Conditions for an energy difference from 2-RDM bounds: 6 electrons in 6 orbitals of Co(CN)₂(CH₃)₂⁻ with its C4–N5 bond stretched to 1.85 Å

Co(CN)₂(CH₃)₂⁻, tetrahedral at the metal, with its C4–N5 bond stretched from 1.17 to 1.85 Å. We keep 6 electrons in 6 atom-centred combinations of RHF/6-31G orbitals, and freeze the other 66. They are 1 = sp(C4→N5), 2 = sp(N5→C4), 3 = pz(N5), 4 = p(C4), 5 = p(N5), 6 = pz(C4).

H = Σ h_pq E_pq + ½ Σ (pq|rs)(E_pq E_rs − δ_qr E_ps), where E_pq = a_p†a_q + b_p†b_q, and a and b annihilate up and down electrons. Our bounds are for this finite model, defined by these rounded integrals, with h_pq = h_qp, (pq|rs) = (qp|rs) = (rs|pq) and all others zero. Repulsion integrals under 2 were replaced by their mean field. All energies are in millihartree.
h11 = −2294, h22 = −2621, h33 = −2402, h44 = −1930, h55 = −2434, h66 = −1959, h12 = −177, h14 = −28, h15 = −12, h24 = 6, h25 = −1, h36 = −28, h45 = 1
(11|11) = 693, (11|22) = 383, (11|33) = 317, (11|44) = 514, (11|55) = 324, (11|66) = 557, (22|22) = 785, (22|33) = 643, (22|44) = 280, (22|55) = 655, (22|66) = 294, (33|33) = 677, (33|44) = 246, (33|55) = 619, (33|66) = 259, (44|44) = 517, (44|55) = 255, (44|66) = 489, (55|55) = 700, (55|66) = 263, (66|66) = 583
(12|12) = 9, (13|13) = 2, (14|14) = 42, (15|15) = 3, (16|16) = 47, (23|23) = 46, (25|25) = 47, (35|35) = 34, (36|36) = 2, (45|45) = 4, (46|46) = 28, (56|56) = 2
(11|12) = −2, (11|14) = 11, (11|15) = 6, (11|24) = 2, (11|25) = −3, (11|36) = −6, (11|45) = −11, (22|12) = −17, (22|14) = 5, (22|15) = 6, (22|25) = −4, (22|36) = −5, (22|45) = −20, (33|12) = −18, (33|14) = 4, (33|15) = 5, (33|25) = −3, (33|36) = −7, (33|45) = −19, (44|12) = −6, (44|14) = 7, (44|36) = −8, (44|45) = −8, (55|12) = −19, (55|14) = 2, (55|15) = 5, (55|25) = −5, (55|36) = −7, (55|45) = −24, (66|12) = −8, (66|24) = 2, (66|25) = −3, (66|36) = −10, (66|45) = −11
(12|36) = 3, (12|45) = 3, (13|16) = 3, (14|15) = 3, (14|25) = 8, (14|45) = 2, (16|23) = 8, (16|46) = 6, (16|56) = 4

Let Δ be the energy of the lowest triplet with 6 electrons less that of the lowest singlet with 6, which is a spin gap within these orbitals. The difference of two lower bounds only estimates Δ. A rigorous window takes each lower bound against the other state's upper bound, so its width is the sum of the two gaps. Which conditions narrow it? The variational 2-RDM (two-electron reduced density matrix) lower bound, or bootstrap, is a semidefinite program. Its unknowns are the one- and two-body moments (expectation values), and it minimizes ⟨H⟩ under conditions that the true state meets. The moments that it finds, the minimizer, need not be those of any state. They can be taken real, and averaged over spin rotations and the changes of orbitals' signs that leave H unchanged. For an open shell, averaging over rotations makes the program smaller but the bound weaker. We start with the sum rules ⟨N⟩ = 6, ⟨E_pq N⟩ = 6⟨E_pq⟩ and ⟨S²⟩ = 0 for the singlet, or ⟨N⟩ = 6, ⟨E_pq N⟩ = 6⟨E_pq⟩ and ⟨S²⟩ = 2 for the triplet, and with ⟨O†O⟩ ≥ 0 for every O that removes two electrons (the P condition), adds two (Q) or moves one (G). At each step we try further conditions, going on to larger ones, up to a limit, if none gains much. We shortlist them by their results, and from that list keep for both states the cheapest that narrows the window at least three quarters as much as the best. Where a cost differs between the states we give the larger.

For orbital 1, say, α1 = a1†a1, β1 = b1†b1, α1′ = 1 − α1, n1 = E11, q1 = n1 − 1, S1 is its spin, and s1 projects on single occupation. Numbers are computed in floating point unless they are called proved. Proved bounds are rounded outwards. Unproved energies and gains can be off by 1 in their last digit, as we round them so that they add up. Working uses the printed numbers, an expectation value given without working uses the unrounded moments, and a 0 may be a small number rounded.

The upper bounds come from trial states. Their main configurations are given as the number of electrons in each orbital, with their weights rounded down.
With 6 electrons, the lowest singlet eigenvector is at −8154.574, with 111111 42.1%, 021111 13.7%, 112110 7.7%, 201111 6.5%, 111021 5.3%, 202110 4.6%.
With 6 electrons, the lowest triplet eigenvector is at −8105.920, with 111111 56.2%, 021111 18.3%, 201111 8.2%, 111021 4.5%, 112110 3.0%, 201021 2.1%.
They put Δ at 48.654.

Step 1. P, Q and G leave gaps of 16.607 and 45.214. So the difference of the two lower bounds has an error of −28.607, and the window on Δ has width 61.821.

We look at the singlet. We show a few of the moments, rounded, in units of 10⁻³. We mostly pick ones that differ a lot from the trial state's, or that a test below depends on.
moment | meaning | trial state | minimizer
q6 | excess electrons in pz(C4) | −167 | −192
q3q6 | excess electrons in pz(N5) times excess electrons in pz(C4) | −233 | −268
S1·S5 | spin correlation of sp(C4→N5) and p(N5) | −79 | −60
S2·S4 | spin correlation of sp(N5→C4) and p(C4) | −79 | −59
S3·S6 | spin correlation of pz(N5) and pz(C4) | −509 | −481
E63 | an electron from pz(N5) to pz(C4) | 675 | 688
E52² | a pair from sp(N5→C4) to p(N5) | −13 | −31
Against the trial state, the minimizer changes the terms of H that move no electrons by −12.80. Among the others, it saves most on moving an electron from pz(N5) to pz(C4) (−1.67), then a pair from sp(N5→C4) to p(N5) (−0.84), then a pair from sp(C4→N5) to pz(C4) (−0.77).

To find the numbered tests, we scan thousands of simple inequalities at the minimizer, and pick a few that it breaks, favouring short ones with a large estimated gain.

(1) X = −q3 − q6, or 2 less the electrons in pz(N5) and pz(C4), takes integer values, so X² ≥ X.
⟨X⟩ = ⟨−q3 − q6⟩ = −178 − (−192) = 14
⟨X²⟩ = ⟨2 − s3 − s6 + 2 q3q6⟩ = 2000 − 734 − 730 + 2(−268) = 0
⟨½X(X − 1)⟩ = ½(0) − ½(14) = −7, which is impossible. The trial state gives 5.2.

We look at the triplet.
moment | meaning | trial state | minimizer
S1·S2 | spin correlation of sp(C4→N5) and sp(N5→C4) | −454 | −499
S1·S4 | spin correlation of sp(C4→N5) and p(C4) | 83 | 96
S3·S4 | spin correlation of pz(N5) and p(C4) | −216 | −10
S5·S6 | spin correlation of p(N5) and pz(C4) | −188 | −6
E63 | an electron from pz(N5) to pz(C4) | 262 | 475
Against the trial state, the minimizer changes the terms of H that move no electrons by −9.25. Among the others, it saves most on moving an electron from pz(N5) to pz(C4) (−26.93), then an electron from p(C4) to p(N5) (−13.65).

(2) W = 5 S1·S2 − 3 S1·S4 vanishes unless sp(C4→N5) has an unpaired electron. If only orbital 2 has one too, W ≥ −15/4, and if only 4 has, W ≥ −¾. If both have, W is ½ in the quartet and −4 or 3 in the doublets. So W ≥ −4 s1.
⟨4 s1 + 5 S1·S2 − 3 S1·S4⟩ = 4(670) + 5(−499) − 3(96) = −103, which is impossible. The trial state gives 124.

Erdahl's T1 condition is ⟨O†O + OO†⟩ ≥ 0 for any sum O of products of three annihilators. The three-body terms cancel.
(3) This tests the spins and occupations of sp(C4→N5), sp(N5→C4) and pz(N5) with the T1 operators u = a1a2b3 and v = a1b2a3, writing (u,v) for ⟨u†v + vu†⟩.
(u,u) = ⟨α1α2β3 + α1′α2′β3′⟩ = ⟨1 − α1 − α2 − β3 + α1α2 + α1β3 + α2β3⟩ = 1000 − 470 − 531 − 557 + 2 + 307 + 248 = −1, which is already impossible
(v,v) = ⟨α1β2α3 + α1′β2′α3′⟩ = ⟨1 − α1 − β2 − α3 + α1β2 + α1α3 + β2α3⟩ = 1000 − 470 − 531 − 557 + 335 + 246 + 248 = 271
(u,v) = ⟨−a2†b3†b2a3⟩ = 66
For O = 4u − v, (O,O) = 16(−1) + 271 − 8(66) = −273, which is impossible. The trial state gives 103. Mixing in 273/376 ≈ 73% of the trial state would repair it, so alone it can close at most that much of the gap.

T2 is like T1, but for products of a creator followed by two annihilators. T2′ extends T2 by letting each of its two squares add its own single annihilators, on any of the same orbitals, to O. Three sets in braces give the orbitals for each of O's three factors. Doublet or quartet limits O to that spin. We can ask that a few orbitals have a positive reduced density matrix, with only the electron numbers and spins that the other orbitals can complete. Its higher moments are new unknowns, shared with any other condition on those orbitals.
A condition's cost is its number of Lagrange multipliers: one for an equation or inequality, and r(r + 1)/2 for each spin block with r rows, which makes 2034 for P, Q and G. Its gain is the rise in the bound when we add it and solve again.
To search for good orbitals for a type of condition, we estimate the gains of many choices for one state, solve with up to three of the most promising, and list the best for that state. Other candidates may just take the orbitals of a numbered test. In all we solve with 17 conditions, and list 11.
condition | cost | singlet's gain | triplet's gain | error | width
(3) alone | 1 | 0.000 | 2.095 | −26.512 | 59.726
T1 on {1}{2}{3} | 4 | 0.002 | 2.400 | −26.209 | 59.419
(1) for every choice of orbitals | 15 | 0.101 | 0.148 | −28.560 | 61.572
density matrix of {3,6} | 15 | 0.101 | 0.148 | −28.560 | 61.572
density matrix of {1,2,4} | 105 | 0.788 | 3.651 | −25.744 | 57.382
density matrix of {1,2,5} | 105 | 0.672 | 3.752 | −25.527 | 57.397
T2′ on {3,6}†{5}{4,5} | 108 | 0.277 | 2.812 | −26.072 | 58.732
(2) for every choice of orbitals | 120 | 0.000 | 1.858 | −26.749 | 59.963
quartet T2 on {2,3,4,5}†{1,3,4}{2,3,4} | 300 | 0.080 | 2.121 | −26.566 | 59.620
density matrices of {1,2,3}, {1,2,5} and {1,2,6} | 315 | 1.305 | 8.080 | −21.832 | 52.436
T2′ on {4,5}†{3,4,6}{3,4,6} | 372 | 0.654 | 3.377 | −25.884 | 57.790
We keep the density matrices of {1,2,3}, {1,2,5} and {1,2,6}, and the gaps become 15.302 and 37.134.

Step 2. The triplet has the larger gap.
moment | meaning | trial state | minimizer
S3·S4 | spin correlation of pz(N5) and p(C4) | −216 | −1
S5·S6 | spin correlation of p(N5) and pz(C4) | −188 | 5
E54 | an electron from p(C4) to p(N5) | 426 | 497
E63 | an electron from pz(N5) to pz(C4) | 262 | 456
E63E54 | electrons from pz(N5) to pz(C4) and from p(C4) to p(N5) | 14 | 674

The negative eigenvalues of the whole T1 matrix, over spin orbitals, add up to −878 in those units, with most weight on products of the orbitals 456 (7%), 345 (7%), 334 (6%) and 566 (6%). Those of T2 add up to −3077, led by 4†56 (3%), 5†34 (3%), 3†56 (3%) and 6†34 (3%).

(4) This tests the amplitude for moving two electrons from pz(N5) and p(C4) to p(N5) and pz(C4) with the T2 operators u = b3†a5b5, v = a6†a4a5 and w = b6†a4b5.
(u,u) = ⟨β3′α5β5 + β3α5′β5′⟩ = ⟨β3 − β3α5 − β3β5 + α5β5⟩ = 550 − 214 − 326 + 79 = 89
(v,v) = ⟨α4α5α6′ + α4′α5′α6⟩ = ⟨α6 + α4α5 − α4α6 − α5α6⟩ = 438 + 111 − 263 − 236 = 50
(w,w) = ⟨α4β5β6′ + α4′β5′β6⟩ = ⟨β6 + α4β5 − α4β6 − β5β6⟩ = 438 + 333 − 153 − 236 = 382
(u,v) = ⟨−a6†b5†b3a4⟩ = −57
(u,w) = ⟨−a5†b6†b3a4⟩ = −197
(v,w) = ⟨a5†b6†b5a6⟩ = −3
For O = 2u + v + w, (O,O) = 4(89) + 50 + 382 + 4(−57) + 4(−197) + 2(−3) = −234, which is impossible. The trial state gives 1172. So alone it can close at most 234/1406 ≈ 17% of the gap.

(5) This tests the amplitude for moving two electrons from pz(N5) and p(C4) to p(N5) and pz(C4) with the T1 operators u = a3a4b4, v = a4a5b6 and w = a4b5a6.
(u,u) = ⟨α3α4β4 + α3′α4′β4′⟩ = ⟨1 − α3 − α4 − β4 + α3α4 + α3β4 + α4β4⟩ = 91
(v,v) = ⟨α4α5β6 + α4′α5′β6′⟩ = ⟨1 − α4 − α5 − β6 + α4α5 + α4β6 + α5β6⟩ = 49
(w,w) = ⟨α4β5α6 + α4′β5′α6′⟩ = ⟨1 − α4 − β5 − α6 + α4β5 + α4α6 + β5α6⟩ = 380
(u,v) = ⟨−a5†b6†b4a3⟩ = −57
(u,w) = ⟨a6†b5†b4a3⟩ = 197
(v,w) = ⟨−a5†b6†b5a6⟩ = 3
For O = 2u + v − w, (O,O) = 4(91) + 49 + 380 + 4(−57) − 4(197) − 2(3) = −229, which is impossible. The trial state gives 1173. So alone it can close at most 229/1402 ≈ 16% of the gap.

Braces limit O to some orbitals.
We solve with 26 conditions, and list 11. From a long list like this one we also drop some at random, but never the best of all for that state.
condition | cost | singlet's gain | triplet's gain | error | width
(4) alone | 1 | 0.000 | 1.712 | −20.120 | 50.724
(5) alone | 1 | 0.000 | 1.677 | −20.155 | 50.759
(4) with any coefficients | 6 | 0.000 | 1.818 | −20.014 | 50.618
T1 on {4}{3,5}{4,6} | 24 | 0.137 | 2.098 | −19.871 | 50.201
density matrix of {1,2,4} | 105 | 0.501 | 1.562 | −20.771 | 50.373
T1 on {3,4,5,6} | 220 | 1.541 | 4.507 | −18.866 | 46.388
density matrices of {1,2,4}, {3,4,5}, {3,5,6} and {4,5,6} | 420 | 1.788 | 4.979 | −18.641 | 45.669
density matrix of {1,2,3,4} | 860 | 2.180 | 5.429 | −18.583 | 44.827
T1 on {1,3,4,5,6} | 875 | 1.905 | 5.280 | −18.457 | 45.251
density matrices of {1,2,3,4} and {3,4,5,6} | 1720 | 4.264 | 12.912 | −13.184 | 35.260
T2 on {3,4,5,6}†{3,4,5}{3,4,5,6} | 2130 | 1.749 | 4.625 | −18.956 | 46.062
We keep the density matrices of {1,2,3,4} and {3,4,5,6}, and the gaps become 11.038 and 24.222.

Step 3. The triplet has the larger gap.
moment | meaning | trial state | minimizer
S3·S4 | spin correlation of pz(N5) and p(C4) | −216 | −31
S3·S6 | spin correlation of pz(N5) and pz(C4) | −109 | −279
S5·S6 | spin correlation of p(N5) and pz(C4) | −188 | −32
E54 | an electron from p(C4) to p(N5) | 426 | 467
E63 | an electron from pz(N5) to pz(C4) | 262 | 447

We solve with 11 conditions, and list 7.
condition | cost | singlet's gain | triplet's gain | error | width
density matrices of {1,3,5}, {1,3,6}, {1,4,5} and {2,4,5} | 420 | 0.092 | 0.836 | −12.440 | 34.332
density matrix of {1,4,5,6} | 860 | 3.659 | 4.201 | −12.642 | 27.400
density matrix of {1,2,4,5} | 860 | 1.909 | 4.780 | −10.313 | 28.571
T1 on {1,2,3,4,5} | 875 | 0.617 | 1.864 | −11.937 | 32.779
T2 on {1,2,4,5} | 2380 | 0.543 | 1.462 | −12.265 | 33.255
all of T1 | 2695 | 2.149 | 3.949 | −11.384 | 29.162
quartet T2 | 4095 | 2.420 | 0.039 | −15.565 | 32.801
We keep the density matrix of {1,4,5,6}, and the gaps become 7.379 and 20.021.

Step 4. The triplet has the larger gap.
moment | meaning | trial state | minimizer
S3·S4 | spin correlation of pz(N5) and p(C4) | −216 | −36
S3·S6 | spin correlation of pz(N5) and pz(C4) | −109 | −275
S5·S6 | spin correlation of p(N5) and pz(C4) | −188 | −37
E54 | an electron from p(C4) to p(N5) | 426 | 448
E63 | an electron from pz(N5) to pz(C4) | 262 | 441

We solve with 8 conditions, and list 5.
condition | cost | singlet's gain | triplet's gain | error | width
density matrices of {1,3,5}, {1,3,6}, {2,3,5} and {2,3,6} | 420 | 0.091 | 0.389 | −12.344 | 26.920
density matrix of {1,2,3,6} | 860 | 1.797 | 3.522 | −10.917 | 22.081
T1 on {1,2,3,5,6} | 875 | 0.358 | 0.940 | −12.060 | 26.102
T2 on {1,2,3,6} | 2380 | 0.279 | 0.726 | −12.195 | 26.395
all of T1 | 2695 | 1.490 | 2.655 | −11.477 | 23.255
We keep the density matrix of {1,2,3,6}, and the gaps become 5.582 and 16.499.

Step 5. The triplet has the larger gap.
moment | meaning | trial state | minimizer
S3·S4 | spin correlation of pz(N5) and p(C4) | −216 | −37
S3·S6 | spin correlation of pz(N5) and pz(C4) | −109 | −277
S5·S6 | spin correlation of p(N5) and pz(C4) | −188 | −37
E54 | an electron from p(C4) to p(N5) | 426 | 448
E63 | an electron from pz(N5) to pz(C4) | 262 | 429

We solve with 11 conditions, and list 5.
condition | cost | singlet's gain | triplet's gain | error | width
density matrices of {1,3,5}, {2,3,5}, {2,4,5} and {2,4,6} | 420 | 0.010 | 0.000 | −10.927 | 22.071
density matrix of {1,2,4,5} | 860 | 1.668 | 3.074 | −9.511 | 17.339
T1 on {1,2,3,4,5} | 875 | 0.390 | 0.657 | −10.650 | 21.034
T2 on {1,2,4,5}†{1,2,4}{1,2,5} | 1896 | 0.248 | 0.288 | −10.877 | 21.545
T2 on {2,3,4,5,6}†{3,5,6}{2,3,4,5} | 6085 | 0.014 | 0.000 | −10.931 | 22.067
We keep the density matrix of {1,2,4,5}, and the gaps become 3.914 and 13.425.

In one more step we find no promising test that differs much from the earlier ones. We solve with 6 conditions, but the one that we would keep narrows the window by under 1%. We stop without it.

For comparison, P, Q and G would leave 10.265 and 26.525 with all of T1 at a cost of 2695, or 4.300 and 22.946 with all of T2′ at a cost of 30201.

For the member of the multiplet with Sz = S, which S₊ annihilates, instead of the average over rotations, P, Q and G alone would cost 5772 and leave an energy gap of 11.385 for the triplet.

For the conditions that we kept, the Lagrange multipliers write H as a constant plus terms with nonnegative expectation values (a sum-of-squares certificate, too long to print). Rounding them and the trial states, checking in exact arithmetic and rounding the result outwards proves −8158.488 ≤ E(singlet) ≤ −8154.573 and −8119.346 ≤ E(triplet) ≤ −8105.919.
So 35.227 ≤ Δ ≤ 52.569.